Pair creation of bosons on a graph of six sites and seven bonds

The a are boson annihilation operators. Enclose the lowest eigenvalue E₀ of
  (a) H = 7a₁†a₁ + 7a₂†a₂ + 7a₃†a₃ + 7a₄†a₄ + 7a₅†a₅ + 7a₆†a₆ + (2a₁a₂ + 2a₁a₃ + 2a₂a₃ + 2a₂a₄ + 2a₃a₄ + 2a₄a₅ + 2a₄a₆ + h.c.)
  (b) H = 6a₁†a₁ + 10a₂†a₂ + 10a₃†a₃ + 10a₄†a₄ + 10a₅†a₅ + 10a₆†a₆ + (a₁a₂ + a₁a₃ + a₂a₃ + 2a₂a₄ + 2a₃a₄ − 2a₄a₅ − 2a₄a₆ + h.c.)
  (c) H = 10a₁†a₁ + 10a₂†a₂ + 16a₃†a₃ + 16a₄†a₄ + 16a₅†a₅ + 16a₆†a₆ + (2a₁a₂ + 2a₁a₃ + 2a₂a₃ − 2a₂a₄ + 3a₃a₄ + 3a₄a₅ + 3a₄a₆ + h.c.)

Bounds are rounded outwards (lower ones down, upper ones up). Percentages come from the rounded numbers as printed.

(a) Write |A|² for A†A, and share each pair term between the squares of its two sites:
  |5a₁ + a₂† + a₃†|² = 2 + 25a₁†a₁ + a₂†a₂ + a₃†a₃ + (5a₁a₂ + 5a₁a₃ + a₃†a₂ + h.c.)
  |a₁† + 5a₂ + a₃† + a₄†|² = 3 + a₁†a₁ + 25a₂†a₂ + a₃†a₃ + a₄†a₄ + (5a₁a₂ + a₃†a₁ + a₄†a₁ + 5a₂a₃ + 5a₂a₄ + a₄†a₃ + h.c.)
  |a₁† + a₂† + 5a₃ + a₄†|² = 3 + a₁†a₁ + a₂†a₂ + 25a₃†a₃ + a₄†a₄ + (a₂†a₁ + 5a₁a₃ + a₄†a₁ + 5a₂a₃ + a₄†a₂ + 5a₃a₄ + h.c.)
  |a₂† + a₃† + 6a₄ + a₅† + a₆†|² = 4 + a₂†a₂ + a₃†a₃ + 36a₄†a₄ + a₅†a₅ + a₆†a₆ + (a₃†a₂ + 6a₂a₄ + a₅†a₂ + a₆†a₂ + 6a₃a₄ + a₅†a₃ + a₆†a₃ + 6a₄a₅ + 6a₄a₆ + a₆†a₅ + h.c.)
  |a₄† + 6a₅|² = 1 + a₄†a₄ + 36a₅†a₅ + (6a₄a₅ + h.c.)
  |a₄† + 6a₆|² = 1 + a₄†a₄ + 36a₆†a₆ + (6a₄a₆ + h.c.)
Subtracting these from H with weights 1/5, 1/5, 1/5, 1/6, 1/6, 1/6 leaves R, where
  30R = −78 + 48a₁†a₁ + 43a₂†a₂ + 43a₃†a₃ + 8a₄†a₄ + 25a₅†a₅ + 25a₆†a₆ − (6a₂†a₁ + 6a₃†a₁ + 12a₄†a₁ + 11a₃†a₂ + 6a₄†a₂ + 5a₅†a₂ + 5a₆†a₂ + 6a₄†a₃ + 5a₅†a₃ + 5a₆†a₃ + 5a₆†a₅ + h.c.).
The quadratic part of 30R is (1/2)|−6a₁ − 3a₂ − 3a₃ + 4a₄|² + (15/2)|2a₁ − a₂ − a₃|² + |−a₂ − a₃ + 5a₅ − a₆|² + (3/2)|−a₂ − a₃ + 4a₆|² + (3/38)|19a₂ − 17a₃|² + (108/19)|a₃|², so E₀ ≥ −13/5 = −2.6.

For an upper bound, take (8 − a₁†a₂† − a₁†a₃† − a₂†a₃† − a₂†a₄† − a₃†a₄† − a₄†a₅† − a₄†a₆†)|0⟩. With amplitudes v₀ and vᵢⱼ, pair couplings g and frequencies ω, the energy is 2v₀Σ gᵢⱼvᵢⱼ + Σ (ωᵢ + ωⱼ)vᵢⱼ² over the squared norm. So ⟨H⟩ = [16·(−14) + 14 + 14 + 14 + 14 + 14 + 14 + 14]/71 = −126/71 ≤ −1.7746.

Hence −2.6 ≤ E₀ ≤ −1.7746, a gap of 47% of the trial energy's depth below the vacuum (at 0). Numerically (uncertified) E₀ ≈ −2.3093, so the upper bound has 65% of the slack.

(b) Take
  |10a₁ + a₂† + a₃†|² = 2 + 100a₁†a₁ + a₂†a₂ + a₃†a₃ + (10a₁a₂ + 10a₁a₃ + a₃†a₂ + h.c.)
  |a₁† + 18a₂ + a₃† + 2a₄†|² = 6 + a₁†a₁ + 324a₂†a₂ + a₃†a₃ + 4a₄†a₄ + (18a₁a₂ + a₃†a₁ + 2a₄†a₁ + 18a₂a₃ + 36a₂a₄ + 2a₄†a₃ + h.c.)
  |a₁† + a₂† + 18a₃ + 2a₄†|² = 6 + a₁†a₁ + a₂†a₂ + 324a₃†a₃ + 4a₄†a₄ + (a₂†a₁ + 18a₁a₃ + 2a₄†a₁ + 18a₂a₃ + 2a₄†a₂ + 36a₃a₄ + h.c.)
  |a₂† + a₃† + 9a₄ − a₅† − a₆†|² = 4 + a₂†a₂ + a₃†a₃ + 81a₄†a₄ + a₅†a₅ + a₆†a₆ + (a₃†a₂ + 9a₂a₄ − a₅†a₂ − a₆†a₂ + 9a₃a₄ − a₅†a₃ − a₆†a₃ − 9a₄a₅ − 9a₄a₆ + a₆†a₅ + h.c.)
  |−a₄† + 9a₅|² = 1 + a₄†a₄ + 81a₅†a₅ − (9a₄a₅ + h.c.)
  |−a₄† + 9a₆|² = 1 + a₄†a₄ + 81a₆†a₆ − (9a₄a₆ + h.c.)
Subtracting these from H with weights 1/20, 1/36, 1/36, 1/9, 1/9, 1/9 leaves R, where
  180R = −198 + 170a₁†a₁ + 146a₂†a₂ + 146a₃†a₃ + 100a₄†a₄ + 160a₅†a₅ + 160a₆†a₆ − (5a₂†a₁ + 5a₃†a₁ + 20a₄†a₁ + 29a₃†a₂ + 10a₄†a₂ − 20a₅†a₂ − 20a₆†a₂ + 10a₄†a₃ − 20a₅†a₃ − 20a₆†a₃ + 20a₆†a₅ + h.c.).
Its quadratic part is diagonally dominant, hence nonnegative, so E₀ ≥ −11/10 = −1.1.

For an upper bound, take (12 − a₁†a₂† − a₁†a₃† − a₂†a₃† − a₂†a₄† − a₃†a₄† + a₄†a₅† + a₄†a₆†)|0⟩. So ⟨H⟩ = [24·(−11) + 16 + 16 + 20 + 20 + 20 + 20 + 20]/151 = −132/151 ≤ −0.8741.

Hence −1.1 ≤ E₀ ≤ −0.8741, a gap of 26% of the trial energy's depth below the vacuum (at 0). Numerically E₀ ≈ −1.0209, so the upper bound has 65% of the slack.

(c) Take
  |9a₁ + a₂† + a₃†|² = 2 + 81a₁†a₁ + a₂†a₂ + a₃†a₃ + (9a₁a₂ + 9a₁a₃ + a₃†a₂ + h.c.)
  |a₁† + 9a₂ + a₃† − a₄†|² = 3 + a₁†a₁ + 81a₂†a₂ + a₃†a₃ + a₄†a₄ + (9a₁a₂ + a₃†a₁ − a₄†a₁ + 9a₂a₃ − 9a₂a₄ − a₄†a₃ + h.c.)
  |2a₁† + 2a₂† + 30a₃ + 3a₄†|² = 17 + 4a₁†a₁ + 4a₂†a₂ + 900a₃†a₃ + 9a₄†a₄ + (4a₂†a₁ + 60a₁a₃ + 6a₄†a₁ + 60a₂a₃ + 6a₄†a₂ + 90a₃a₄ + h.c.)
  |−2a₂† + 3a₃† + 30a₄ + 3a₅† + 3a₆†|² = 31 + 4a₂†a₂ + 9a₃†a₃ + 900a₄†a₄ + 9a₅†a₅ + 9a₆†a₆ − (6a₃†a₂ + 60a₂a₄ + 6a₅†a₂ + 6a₆†a₂ − 90a₃a₄ − 9a₅†a₃ − 9a₆†a₃ − 90a₄a₅ − 90a₄a₆ − 9a₆†a₅ + h.c.)
  |a₄† + 10a₅|² = 1 + a₄†a₄ + 100a₅†a₅ + (10a₄a₅ + h.c.)
  |a₄† + 10a₆|² = 1 + a₄†a₄ + 100a₆†a₆ + (10a₄a₆ + h.c.)
Subtracting these from H with weights 1/9, 1/9, 1/60, 1/60, 3/20, 3/20 leaves R, where
  180R = −298 + 148a₁†a₁ + 136a₂†a₂ + 113a₃†a₃ + 79a₄†a₄ + 153a₅†a₅ + 153a₆†a₆ − (12a₂†a₁ + 20a₃†a₁ − 2a₄†a₁ + 2a₃†a₂ + 18a₄†a₂ − 18a₅†a₂ − 18a₆†a₂ − 20a₄†a₃ + 27a₅†a₃ + 27a₆†a₃ + 27a₆†a₅ + h.c.).
Its quadratic part is diagonally dominant, hence nonnegative, so E₀ ≥ −149/90 ≥ −1.6556.

For an upper bound, take (12 − a₁†a₂† − a₁†a₃† − a₂†a₃† + a₂†a₄† − a₃†a₄† − a₄†a₅† − a₄†a₆†)|0⟩. So ⟨H⟩ = [24·(−17) + 20 + 26 + 26 + 26 + 32 + 32 + 32]/151 = −214/151 ≤ −1.4172.

Hence −1.6556 ≤ E₀ ≤ −1.4172, a gap of 17% of the trial energy's depth below the vacuum (at 0). Numerically E₀ ≈ −1.5571, so the upper bound has 59% of the slack.